Lower bounds from smaller clusters, for an exciton on a neutral donor with hole mass 1 and electron mass 50 in a plane

Four point charges move in a continuous plane, with H = Σ pᵢ²/2mᵢ + Σᵢ<ⱼ qᵢqⱼ/rᵢⱼ and ħ = 1. Particles 1 to 4 have charges +1, −1, −1, +1 and masses ∞, 50, 50, 1. E is the bottom of the spectrum, with identical particles symmetric in space. Labels such as 12 name groups of particles. Bound E by splitting H.

Bounds are rounded outwards (lower ones down, upper ones up). Gaps, and percentages of them, come from the printed numbers.

If H is split into pieces, E is at least the sum of their ground energies. An attraction −g/r with kinetic energy νk²/2, where the momentum k is conjugate to the separation, has the ground energy −2g²/ν. An isolated pair has ν = 1/mᵢ + 1/mⱼ:
attracting pairs | g | ν | energy alone
12, 13 | 1 | 0.02 | −100
24, 34 | 1 | 1.02 | −1.961

Drop the repulsions (14, 23) and divide each particle's kinetic energy equally among its attractions. Rounded down, the pairs get ν₁₂ = ν₁₃ = 0.01; ν₂₄ = ν₃₄ = 0.51, so E ≥ −2[2 × 1/0.01 + 2 × 1/0.51] ≥ −407.85. Better, particle 2 gives all to 12; 3 gives all to 13; 4 gives 0.5 to 24 and 0.5 to 34. Then ν₁₂ = ν₁₃ = 0.02; ν₂₄ = ν₃₄ = 0.5, and E ≥ −2[2 × 1/0.02 + 2 × 1/0.5] = −208.00. Letting each k mix in the other particles' momenta was found to gain under 2%.

A triple can also keep part of a repulsion. Each takes a positive part of the kinetic form, which fixes its three ν (rounded here, with their shares of the isolated values; the rest of each is spent in triples that lack that pair). Its energy is at least inf (hφ)/φ for its Hamiltonian h and any φ > 0 (Barta). Here log φ is a polynomial of 255 terms in compactified distances, and Bernstein expansions verify the infimum. With optimized shares:
123: potential −0.961/r₁₂ − 0.961/r₁₃ + 1/r₂₃, with ν₁₂ = 0.01901 (95%), ν₁₃ = 0.01901 (95%), ν₂₃ = 0.03784 (95%). Its pair 12 alone would have −97.16, and the triple is above −107.316.
124 (and likewise 134): potential −0.039/r₁₂ − 0.893/r₂₄ + 0.5/r₁₄, with ν₁₂ = 0.0009914 (5.0%), ν₂₄ = 0.4169959 (41%), ν₁₄ = 0.4110112 (41%). Its pair 24 alone would have −3.825, and the triple is above −5.016.
234: potential −0.107/r₂₄ − 0.107/r₃₄, with ν₂₄ = 0.1775 (17%), ν₃₄ = 0.1775 (17%), ν₂₃ < 0.0001. No φ was verified here, but without repulsion a splitting into pairs, with the unrounded ν, puts it above −0.517.
So E ≥ −107.316 − 2 × 5.016 − 0.517 ≥ −117.87.

From above, 200 correlated Gaussians give E ≤ −114.00, in ball arithmetic. Relative to that energy:
pieces | E ≥ | gap | seconds
pairs, equal shares | −407.85 | 258% | –
pairs, tuned shares | −208.00 | 82% | –
triples | −117.87 | 3.4% | 150
Thus −117.87 ≤ E ≤ −114.00, from the row for triples. Triples close 96% of the gap that pairs leave.

The rest is uncertified. The triples' own trial energies add up to −114.33, so up to about 91% of their gap comes from bounding them, and the rest from the splitting. With the repulsions dropped, the best triples would give about −207. In the Gaussian state the repulsion is 3.94 (14) and 59.1 (23), or 67% of the pairs' gap of 94.00. Each triple's mean in that state exceeds its bound. The last column is the loss, relative to |E|, of the best splitting without that triple and its copies.
triple | mean | excess, over all copies | loss without it
123 | −106.511 | 0.805 | 76%
124 (×2) | −3.497 | 3.038 | 3.9%
234 | −0.496 | 0.021 | under 0.5%

The relaxations' optimal ⟨1/r⟩, beside the Gaussian state's:
pairs | coupling | triples' optimum | Gaussians
12, 13 | −1 | 140 | 142
14 | +1 | 3.3 | 3.94
23 | +1 | 57 | 59.1
24, 34 | −1 | 4.4 | 3.95